Bose–Bose mixture on the two-leg ladder at filling 1/2 + 1/2

Each site of the infinite two-leg ladder holds any number of bosons a and b, with n = n_a + n_b. A site has 2 leg bonds and 1 rung bond.
H = −Σ_leg K_ij − 2 Σ_rung K_ij + Σ u_i, with K_ij = a_i†a_j + b_i†b_j + h.c. and u = (5/2)n_a(n_a − 1) + (5/2)n_b(n_b − 1) + (5/2)n_a n_b.
Bound e, the lowest energy per site at mean density ⟨n_a⟩ = 1/2 and ⟨n_b⟩ = 1/2.

Bounds and percentage ranges are rounded outwards (lower ends down, upper ends up). Gaps and other percentages come from the printed numbers.

Anderson's bound writes H as a sum of overlapping cluster Hamiltonians h, each at least its lowest level. A chemical potential handles the density: replacing u by v = u + n shifts e by 1. Each h conserves N = Σ n, so small N can be diagonalized (levels at or near the minimum are rounded down, to certified floors). For the tail of large N, h is bounded by a sum of one-site floors, since ±K_ij ≤ n_i + n_j, and minimizing over the composition gives u ≥ (15/8)n² − (5/2)n. Of the coefficients of n_a and n_b, the lower is used for n.
A leg bond has h = −K₁₂ + ¼(v₁ + v₂). On |a, b⟩, |ab, 0⟩ (symmetrized) it is [1/2, −2; −2, 9/8]. For N = 0…4 the lowest levels, with their (N_a, N_b), are 0, −0.75 (1, 0), −1.2118 (1, 1), −1.125 (2, 1), −0.728 (2, 2). For whole n the floor is 0.46875n² − 1.375n ≥ n − 2.90625 on each end, so h ≥ N − 5.8125, which is at least −0.8125 from N = 5 on.
A rung bond has 2 times the h of a leg bond.
So e ≥ −1 − 1.2118 + 1/2 × (−2.4236) ≥ −3.424.

For the star of bonds around a site, let h be 0.6u + 0.69n_a + 0.67n_b at the centre, plus the mean of 0.18u + 0.61n_a + 0.59n_b − K over its 2 leg neighbours, plus 0.22u + 0.52n_a + 0.51n_b − K for its rung neighbour. For N = 0…9 the lowest levels, with their (N_a, N_b), are 0, −0.681 (0, 1), −1.079 (1, 1), −1.196 (1, 2), −1.1999 (2, 2), −1.03 (2, 3), −0.754 (3, 3), −0.313 (3, 4), 0.231 (4, 4), 0.942 (4, 5). For whole n the floor is 1.125n² − 2.83n ≥ 0.6n − 2.36 on the centre, 0.16875n² − 0.43n ≥ 0.6n − 1.57125 on each of 2 tips and 0.4125n² − 1.04n ≥ 0.6n − 1.63 on one tip, so h ≥ 0.6N − 7.1325, which is at least −1.1325 from N = 10 on. The stars add up to H with u replaced by u + 1.82n_a + 1.77n_b, so e ≥ −1.795 − 1.1999 ≥ −2.995.

Trial states bound e from above. The best Gutzwiller product of one-site states that was found has probabilities P(0), P(1), … ≈ 0.270, 0.493, 0.205, 0.030, 0.002, <0.001, … with |⟨a⟩| = 0.68 and |⟨b⟩| = 0.68. From its unrounded amplitudes, on-site energy 1.06233 and hopping −3.69029 give e ≤ −2.627. Products of clusters of 2 sites, holding all the rung bonds, give −2.686. Matrix-product states of bond dimension 2, 4 and 8 give −2.725, −2.761 and −2.776.

In the table, a cluster's bonds first have equal weights within a class, each with its share of its ends. Then each u, n_a, n_b and bond gets its own weight. The chemical potential is optimized for every entry. Sectors up to the listed N (lower for a row's smaller clusters) are certified one by one, on symmetric states, which hold the lowest level by Perron–Frobenius. Gaps from the reweighted bounds to −2.776 are relative to T = 3.71, the size of the hopping energy in the matrix-product state.
clusters | sites | N ≤ | states in the largest sector | e ≥ (equal) | e ≥ (reweighted) | gap | seconds
bonds | 2, 2 | 18 | 50 | −3.424 | −3.424 | 17% | 2
pairs of adjacent bonds of one class + rung bonds | 3, 2 | 8 | 117 | −3.255 | −3.207 | 12% | 0.7
stars | 4 | 10 | 1640 | −3.001 | −2.995 | 5.9% | 3
4-rings | 4 | 10 | 784 | −3.006 | −3.006 | 6.2% | 1

Once averaged over the lattice's symmetries, a state has the same ⟨n⟩, ⟨u⟩ and ⟨K⟩ throughout each class, and reweighting exploits that. The optimum of the equally weighted stars has these uncertified averages:
part | averages | its best share of the class's u or K
α: 1 site of degree 3 | ⟨n⟩ = 1.00, ⟨u⟩ = 0.86 | 0.60
β: 2 sites of degree 1 | ⟨n⟩ = 1.00, ⟨u⟩ = 0.75 | 0.18
γ: 1 site of degree 1 | ⟨n⟩ = 1.01, ⟨u⟩ = 0.80 | 0.22
2 leg bonds α–β | ⟨K⟩ = 1.88 | 1.00
1 rung bond α–γ | ⟨K⟩ = 1.94 | 1.00
After reweighting, ⟨u⟩ = 0.82 on sites, ⟨K⟩ = 1.89 on leg bonds and ⟨K⟩ = 1.93 on rung bonds. Leaving the weights of n or of u unoptimized gives −2.996 or −3.001. With all weights free, also making equivalent sites agree on every P(n) up to n = 4 adds nothing visible. At the reweighted optimum (−2.995) the 4-site cluster has N = 4, and P(n) ≈ 0.245, 0.529, 0.208, 0.018, <0.001, … on a site of degree 3, against 0.256, 0.514, 0.206, 0.023, 0.001, <0.001, … in the matrix-product state. Thus −2.995 ≤ e ≤ −2.776, and the Gutzwiller bound is too high by 4.0% to 10% of T.

With the hopping scaled by s, using reweighted stars:
s | e ≥ | Gutzwiller e ≤
1/4 | −0.347 | −0.161
1/2 | −1.145 | −0.870
3/4 | −2.052 | −1.722
5/4 | −3.957 | −3.561
3/2 | −4.929 | −4.512
2 | −6.892 | −6.442
As e is concave in s, the true hopping energy at s = 1 is at least (−6.892 + 2.776)/1 = −4.116 and at most (−2.776 + 1.145)/0.5 = −3.262.